A spin-6 Bose gas with collision energies 5, 2, 0, 1, 5, 1, 7: bounds for all particle numbers

N bosons of spin f = 6 share one spatial mode, so each has 13 states. With n_F the number of pairs of total spin F = 0, 2, 4, 6, 8, 10, 12,
H = 5 n₀ + 2 n₂ + n₆ + 5 n₈ + n₁₀ + 7 n₁₂.
Bound the ground-state energy E_N for every N, and the energy per pair e = lim 2E_N/N².

Bounds are rounded outwards (lower ones down, upper ones up). Pair fractions are rounded to sum to 1.

The energy per pair is linear in the fractions x_F of pairs with each F, and any condensate bounds it from above. In one Zeeman state the x_F are squared Clebsch–Gordan coefficients, and the energies are about 7 for |6⟩, 4.130 for |5⟩, 4.813 for |4⟩, 3.879 for |3⟩, 3.380 for |2⟩, 3.481 for |1⟩ and 3.712 for |0⟩. The lowest has x = (0, 0, 490/2431, 504/3553, 36/247, 1320/7429, 2475/7429). Among all superpositions of two Zeeman states, the following have the two lowest interior minima. The state √p |5⟩ + √(1 − p) |0⟩ has at most (95/23) p² + 3.7116 (1 − p)² + (1210/437) p(1 − p), which is at most 2.645 at p = 0.459. The state √p |5⟩ + √(1 − p) |−1⟩ has at most (95/23) p² + 3.4807 (1 − p)² + 3.1075 p(1 − p), which is at most 2.657 at p = 0.428. Varying all 13 amplitudes gives e ≤ 2.343, with x ≈ (0.0769, 0, 0, 0.3746, 0, 0.3760, 0.1725).

For k = 1, …, 12, the rank-k multipole's square, N + 2 Σ R_k(F) n_F with the 6j symbol R_k(F) = 13{6 6 F; 6 6 k}, isn't negative. So G_k = Σ R_k(F) x_F ≥ −1/(N − 1), which tends to 0. Minimizing over the x_F under such conditions bounds e from below. Start from e ≥ 0 at x₄ = 1, and each time impose the violated one that gains most. Only the closest runners-up are named, and bounds come from the unrounded minima.
1. G₄ = (47124 x₀ + 17136 x₂ − 17297 x₄ − 12600 x₆ + 16542 x₈ − 1584 x₁₀ + 9801 x₁₂)/47124 is −0.367 there. Imposing G₄ ≥ 0 gives e ≥ 1.004, at x₂ ≈ 0.5023 and x₄ ≈ 0.4977. In its place, G₁ (which was −0.76) would give 0.711, G₉ (which was −0.35) would give 0.679 and G₆ (which was −0.27) would give 0.395.
2. G₃ = (−308 x₀ − 184 x₂ + 19 x₄ + 140 x₆ + 58 x₈ − 132 x₁₀ + 121 x₁₂)/308 is −0.269 there. Imposing G₃ ≥ 0 gives e ≥ 1.410, at x₂ ≈ 0.426, x₄ ≈ 0.016 and x₆ ≈ 0.558. In its place, G₁₀ (which was −0.20) would give 1.101, G₁ (which was −0.85) would give 1.069 and G₈ (which was −0.067) would give 1.042.
3. G₁ = (−42 x₀ − 39 x₂ − 32 x₄ − 21 x₆ − 6 x₈ + 13 x₁₀ + 36 x₁₂)/42 is −0.687 there. Imposing G₁ ≥ 0 gives e ≥ 2.189, at x₆ ≈ 0.283, x₈ ≈ 0.231, x₁₀ ≈ 0.442 and x₁₂ ≈ 0.044. In its place, G₅ (which was −0.14) would give 1.733.
4. G₂ = (770 x₀ + 609 x₂ + 280 x₄ − 105 x₆ − 370 x₈ − 275 x₁₀ + 484 x₁₂)/770 is −0.280 there. Imposing G₂ ≥ 0 gives e ≥ 2.342, at x₀ ≈ 0.077, x₆ ≈ 0.375, x₁₀ ≈ 0.376 and x₁₂ ≈ 0.172.
All 12 now hold. As Σ x_F = 1,
5 x₀ + 2 x₂ + x₆ + 5 x₈ + x₁₀ + 7 x₁₂ = 13309/5681 + (261035/39767) G₄ + (17603/5681) G₃ + (9876/5681) G₁ + (36990/39767) G₂ + (44062/51129) x₄ + (139/299) x₈,
so for every N, (13309/5681) N(N − 1) − (70054/5681) N ≤ 2E_N ≤ 2.343 N(N − 1).

Before rounding, the two sides agree within 10⁻⁵, so no condensate beats the best one found by more than that, while the mean over all pair states is 309/91. Unrounded, the best condensate has, for k ≤ 8, G₁ ≈ 0, G₂ ≈ 0, G₃ ≈ 0, G₄ ≈ 0, G₅ ≈ 0, G₆ ≈ 0.37, G₇ ≈ 0, G₈ ≈ 0.

At finite N, the bounds on E_N are:
N | ≥ (same certificate) | ≥ (linear program at this N) | ≤ (diagonalization) | ≤ (condensate)
4 | −10.7 | 2.4 | 7.1 | 14.1
5 | −7.5 | 4.7 | 12.0 | 23.5
6 | −1.9 | 7.8 | 23.2 | 35.2
8 | 16.2 | 22.6 | 47.8 | 65.7
9 | 28.8 | 33.6 | 65.9 | 84.4